Casimir inequalities for the spin-½ Heisenberg cross-coupled ladder

Each cell n ∈ ℤ has spins aₙ and bₙ of length ½ (ħ = 1), and

H = Σₙ [2 (aₙ·aₙ₊₁ + bₙ·bₙ₊₁ + aₙ·bₙ) + aₙ·bₙ₊₁ + bₙ·aₙ₊₁].

Bound the ground-state energy per cell, e, in exact rationals by adding angular momenta.

Bounds and percentage ranges are rounded outwards (lower ends down, upper ends up), but a fraction's decimal after ≈ is rounded to the nearest. The gap and percentages come from the printed bounds.

Averaged over n, let x = ⟨aₙ·aₙ₊₁ + bₙ·bₙ₊₁⟩/2, y = ⟨aₙ·bₙ⟩ and z = ⟨aₙ·bₙ₊₁ + bₙ·aₙ₊₁⟩/2, so that e = 4x + 2y + 2z. A block here is two groups of spins, with one coupling inside each and one between them. The pairs in a group of total length A add up to [A(A + 1) − Σs(s + 1)]/2, and groups of lengths A ≥ B have a scalar product in [−B(A + 1), AB]. A block's lowest level, averaged over its images under the lattice's symmetries, is a linear inequality on the means, and a linear program combines these.

Single bonds give x ≥ −3/4, y ≥ −3/4 and z ≥ −3/4, so e ≥ −3 − 3/2 − 3/2 = −6.

Blocks of three spins:
- a₂·(a₁ + a₃) ≥ −½×(1 + 1), so x ≥ −1/2 (the last optimum had −3/4).
- (a₁ + b₁ + a₂)² ≥ 3/4 (spin ½ or more) puts its three pairs' sum at or above (3/4 − 3×3/4)/2, so x + y + z ≥ −3/4 (was −9/4).
Then e = 2x + 2(x + y + z) ≥ −1 − 3/2 = −5/2 = −2.5. An optimal point is x = −1/2, y = −1/2, z = 1/4. Such blocks of four gain nothing in x, y and z alone.

Blocks of up to five spins:
- a₂·(a₁ + b₂ + a₃) ≥ −½×(3/2 + 1), so 2x + y ≥ −5/4 (was −3/2).
- With a₂ + b₂ of length 0 or 1, 2 (a₂ + b₂)·(a₁ + b₁ + a₃) + 5 a₂·b₂ is at least 0 − 15/4 = −15/4 or −5 + 5/4 = −15/4, so 6x + 5y + 6z ≥ −15/4 (was −4).
Then e = (4/3)x + (1/3)(2x + y) + (1/3)(6x + 5y + 6z) ≥ −2/3 − 5/12 − 5/4 = −7/3 ≈ −2.3333. An optimal point is x = −1/2, y = −1/4, z = 1/12.

Blocks of six spins:
- With a₂ + b₂ of length 0 or 1, (a₂ + b₂)·(a₁ + b₁ + a₃ + b₃) + 3 a₂·b₂ is at least 0 − 9/4 = −9/4 or −3 + 3/4 = −9/4, so 4x + 3y + 4z ≥ −9/4 (was −29/12).
Then e = x + (1/2)(2x + y) + (1/2)(4x + 3y + 4z) ≥ −1/2 − 5/8 − 9/8 = −9/4 = −2.25. An optimal point is x = −1/2, y = −1/4, z = 1/8.

Bring in the uncoupled p = ⟨aₙ·aₙ₊₂ + bₙ·bₙ₊₂⟩/2, which must cancel in the end:
- With a₁ + b₂ + a₃ of length ½ or 3/2, 3 a₂·(a₁ + b₂ + a₃) + a₁·b₂ + a₁·a₃ + b₂·a₃ is at least −9/4 − 3/4 = −3 or −15/4 + 3/4 = −3, so 6x + 3y + 2z + p ≥ −3.
- a₁·a₃ ≤ ½×½, so p ≤ 1/4.
Then e = (2/3)x + (1/3)(4x + 3y + 4z) + (1/3)(6x + 3y + 2z + p) − (1/3)p ≥ −1/3 − 3/4 − 1 − 1/12 = −13/6 ≈ −2.1667. An optimal point is x = −1/2, y = −1/12, z = 0, p = 1/4.

Bring in the uncoupled q = ⟨aₙ·bₙ₊₂ + bₙ·aₙ₊₂⟩/2, which must cancel in the end:
- With a₁ + b₁ + b₂ of length ½ or 3/2, −3 a₃·(a₁ + b₁ + b₂) + a₁·b₁ + a₁·b₂ + b₁·b₂ is at least −3/4 − 3/4 = −3/2 or −9/4 + 3/4 = −3/2, so x + y − 2z − 3p − 3q ≥ −3/2.
- With a₁ + b₁ + b₂ + a₃ of length 0, 1 or 2, 4 a₂·(a₁ + b₁ + b₂ + a₃) + a₁·b₁ + a₁·b₂ + a₁·a₃ + b₁·b₂ + b₁·a₃ + b₂·a₃ is at least 0 − 3/2 = −3/2, −4 − 1/2 = −9/2 or −6 + 3/2 = −9/2, so 9x + 5y + 6z + p + q ≥ −9/2.
Then e = (1/2)x + (1/8)(x + y − 2z − 3p − 3q) + (3/8)(9x + 5y + 6z + p + q) ≥ −1/4 − 3/16 − 27/16 = −17/8 = −2.125. An optimal point is x = −1/2, y = −1/8, z = 1/16, p = 1/4, q = 0.

All two-group blocks of up to six among seven consecutive spins (ordered a₁, b₁, a₂, …), with 7 unknowns, stay at −17/8. The uncoupled p and q were picked with hindsight, by trying subsets of the means in this program's certificate.

From above, take products of blocks in which two groups at full length are coupled to their least total spin. The projection theorem gives the moments, and a bond between blocks has their product. Periods of 1, 2, 3 and 4 cells were searched.
- Single spins, repeated every two cells: point a₁, b₂ up and b₁, a₂ down. Then x = −1/4, y = −1/4 and z = 1/4, so e ≤ −1.
- Pairs, repeated every cell: couple a₁ with b₁ to a singlet, so that ⟨a₁·b₁⟩ = −3/4. Then x = 0, y = −3/4 and z = 0, so e ≤ −3/2 = −1.5.
- Up to four spins, repeated every two cells: couple a₁ + b₂ (spin 1) with b₁ + a₂ (spin 1) to a singlet, so that, for example, ⟨a₁·b₁⟩ = −1/2. Then x = (−2×1/2 + 2×0)/4 = −1/4, y = −1/2 and z = (2×1/4 + 2×0)/4 = 1/8, so e ≤ −7/4 = −1.75.

Numerically, weighted clusters of 13 spins certify e ≥ −1.925 (3 s for the best cluster tried), and a matrix-product state of bond dimension 32 certifies e ≤ −1.904 (0.4 s). The gap between the rational bounds −17/8 and −7/4 is 0.375, about 20% of |e| ≈ 1.904. By the numerical bounds, the rational lower bound's own error is 53 to 59% of that gap.

The matrix-product state has x = −0.3546, y = −0.4328, z = 0.1897, p = 0.1180 and q = −0.0963 (uncertified). Its excess over −17/8 is the sum of each inequality's slack times its multiplier:

inequality | slack | multiplier | product
x ≥ −1/2 | 0.1454 | 1/2 | 0.0727
x + y − 2z − 3p − 3q ≥ −3/2 | 0.2681 | 1/8 | 0.0335
9x + 5y + 6z + p + q ≥ −9/2 | 0.3045 | 3/8 | 0.1142

These products, from the rounded means, add up to 0.2204.

With coupling J on the z bonds, e = 4x + 2y + 2Jz. Keep to coupled pairs. Other blocks then matter too:
- a₂·(a₁ + b₁ + a₃) ≥ −½×(3/2 + 1), so 2x + z ≥ −5/4.
- a₂·(a₁ + b₁ + a₃ + b₃) ≥ −½×(2 + 1), so x + z ≥ −3/4.
- b₂·(a₁ + a₃) ≥ −½×(1 + 1), so z ≥ −1/2.

J | optimal x, y, z | e ≥
0 to 4/3 | −1/2, −1/4, 1/8 | −5/2 + (1/4)J
4/3 to 2 | −1/2, 1/4, −1/4 | −3/2 − (1/2)J
2 to 8 | −1/4, 1/4, −1/2 | −1/2 − J